Lowest energy at 2 flux quanta per cell in a hexagonal lattice with plane group p3m1

A spinless charge in the infinite plane has H = (−i∇ − A)² + V, with

V = −0.1 C₁ + 0.2 C₂ + 0.1 C₃
C₁ = cos x + cos y + cos(x − y)
C₂ = sin x − sin y − sin(x − y)
C₃ = sin 2x − sin 2y − sin(2x − 2y)

The coordinates are the phases bᵢ·r of the cell's reciprocal basis, so ∇² = ∂x² + ∂x∂y + ∂y², with energies in units of ħ²b₁²/2m. Reciprocal vectors G = (h, j) have integer entries, and |G|² = h² + hj + j². Lengths are in units of 1/b₁. The field B = curl A is uniform, and B times the cell's area is 2π × 2. Bound the bottom E₀ of the spectrum.

Bounds are rounded outwards (lower ones down, upper ones up) unless marked ≈, and the factors exp(−X/2) and √(1 − exp(−X)) below are rounded up. Percentages come from the printed numbers.

The cell's area is 4π²/√0.75, so B ≈ 0.2756644, and without V the Landau levels are (2n + 1)B. Term by term V ≥ −(0.1×3 + 0.2×3 + 0.1×3) = −1.2, and subdividing the cell proves V ≥ v = −0.484. Hence E₀ ≥ B + v ≥ −0.209. By the diamagnetic inequality, E₀ is also at least its value with no field, which plane waves put above −0.066. To mix the two, let K = (−i∇ − A)² ≥ B and write H = 0.7K + (0.3K + V). The bracket is at least the bottom of −0.3∇² + V, which plane waves put above −0.145. So E₀ ≥ 0.7B − 0.145 ≥ 0.047, better than either.

Let P project on the lowest Landau level. It turns a wave exp(iG·r) into exp(−X/2) times a unitary, with X = |G|²/2B. These are the waves of V and V²:

wave | G² | sum of coefficients' sizes ≤ | X | exp(−X/2) ≤
C₁ | 1 | 3 | 1.814 | 0.404
C₂ | 1 | 3 | 1.814 | 0.404
C₃ | 4 | 3 | 7.26 | 0.027
C₄ = cos(2x − y) + cos(x − 2y) + cos(x + y) | 3 | 3 | 5.44 | 0.066
C₅ = cos 2x + cos 2y + cos(2x − 2y) | 4 | 3 | 7.26 | 0.027
C₆ = cos(3x − 2y) + cos(3x − y) + cos(2x − 3y) + cos(2x + y) + cos(x − 3y) + cos(x + 2y) | 7 | 6 | 12.7 | 0.002
C₇ = sin(3x − 2y) − sin(3x − y) + sin(2x − 3y) − sin(2x + y) − sin(x − 3y) + sin(x + 2y) | 7 | 6 | 12.7 | 0.002
C₈ = cos 3x + cos 3y + cos(3x − 3y) | 9 | 3 | 16.3 | 0.001
C₉ = sin 3x − sin 3y − sin(3x − 3y) | 9 | 3 | 16.3 | 0.001
C₁₀ = cos(4x − 2y) + cos(2x − 4y) + cos(2x + 2y) | 12 | 3 | 21.8 | 0.001
C₁₁ = cos 4x + cos 4y + cos(4x − 4y) | 16 | 3 | 29.0 | 0.001

So ‖PVP‖ ≤ 0.3×0.404 + 0.6×0.404 + 0.3×0.027 = 0.3717. Each wave leaks out of the level with amplitude √(1 − exp(−X)), so the squared coupling to higher levels is at most (0.3×0.915 + 0.6×0.915 + 0.3×1)² ≤ 1.263. It's also at most ‖PV²P‖, and
V² = 0.09 − 0.01 C₁ + 0.03 C₂ − 0.02 C₃ + 0.01 C₄ − 0.025 C₅ + 0.02 C₆ + 0.01 C₇ − 0.02 C₈ − 0.01 C₉ + 0.01 C₁₀ − 0.005 C₁₁
makes that at most 0.09 + 0.03×0.404 + 0.09×0.404 + 0.06×0.027 + 0.03×0.066 + 0.075×0.027 + 0.12×0.002 + 0.06×0.002 + 0.06×0.001 + 0.03×0.001 + 0.03×0.001 + 0.015×0.001 ≤ 0.145. The two blocks of H are at least B − 0.3717 ≥ −0.0961 and 3B + v ≥ 0.3429. The 2×2 matrix with that diagonal and squared coupling 0.145 gives E₀ ≥ −0.317, which is no improvement. From above, the level's Gaussian state damps each wave by exp(−X). Centred at (4/3, 2/3)π, where C₁ ≈ −1.50, C₂ ≈ −2.60 and C₃ ≈ 2.60, it gives E₀ ≤ 0.216.

The unitaries for (1, 0) and (0, 1) commute up to exp(±2πi × 1/2), so they reduce to 2×2 clock and shift matrices, times phases exp(iθ₁) and exp(iθ₂). Now let P keep N levels. At each θ, Ritz's method gives an upper bound. Any E < (2N + 1)B + v is a lower one if no eigenvalue falls below it on subtracting [PV²P − (PVP)²]/[(2N + 1)B + v − E] (Schur). The best state's energy is stationary in θ, so a grid of half-spacing δ misses it by at most ½Σ|V(G)|(|h| + |j|)²δ² ≈ 1.87δ², an allowance that the lower bounds include.

N | (2N + 1)B + v | E₀ ≥ | E₀ ≤ | width/(B − E₀) | allowance for θ | time
1 | 0.34 | −0.016 | 0.113 | 72% | 0.0016 | 2.5 s
2 | 0.89 | 0.057 | 0.113 | 31% | 0.0016 | 0.7 s
4 | 2.00 | 0.088 | 0.113 | 14% | 0.00018 | 1.0 s
8 | 4.20 | 0.0971 | 0.0987 | 0.90% | 2.0×10⁻⁵ | 1.8 s
32 | 17.43 | 0.097623 | 0.097644 | 0.012% | 2.0×10⁻⁵ | 6.6 s

So 0.097623 ≤ E₀ ≤ 0.097644, and the lattice lowers the energy by between 0.178020 and 0.178042. The lowest level's upper bound alone finds 91% of the proved 0.178020. At other fields:

flux quanta | B | E₀ | B − E₀
0 | 0 | [−0.066, −0.065] | [0.065, 0.066]
1 | 0.1378 | [−0.001, 0.001] | [0.136, 0.139]
2 | 0.2756644 | [0.097623, 0.097644] | [0.178020, 0.178042]
4 | 0.5513 | [0.329, 0.330] | [0.221, 0.223]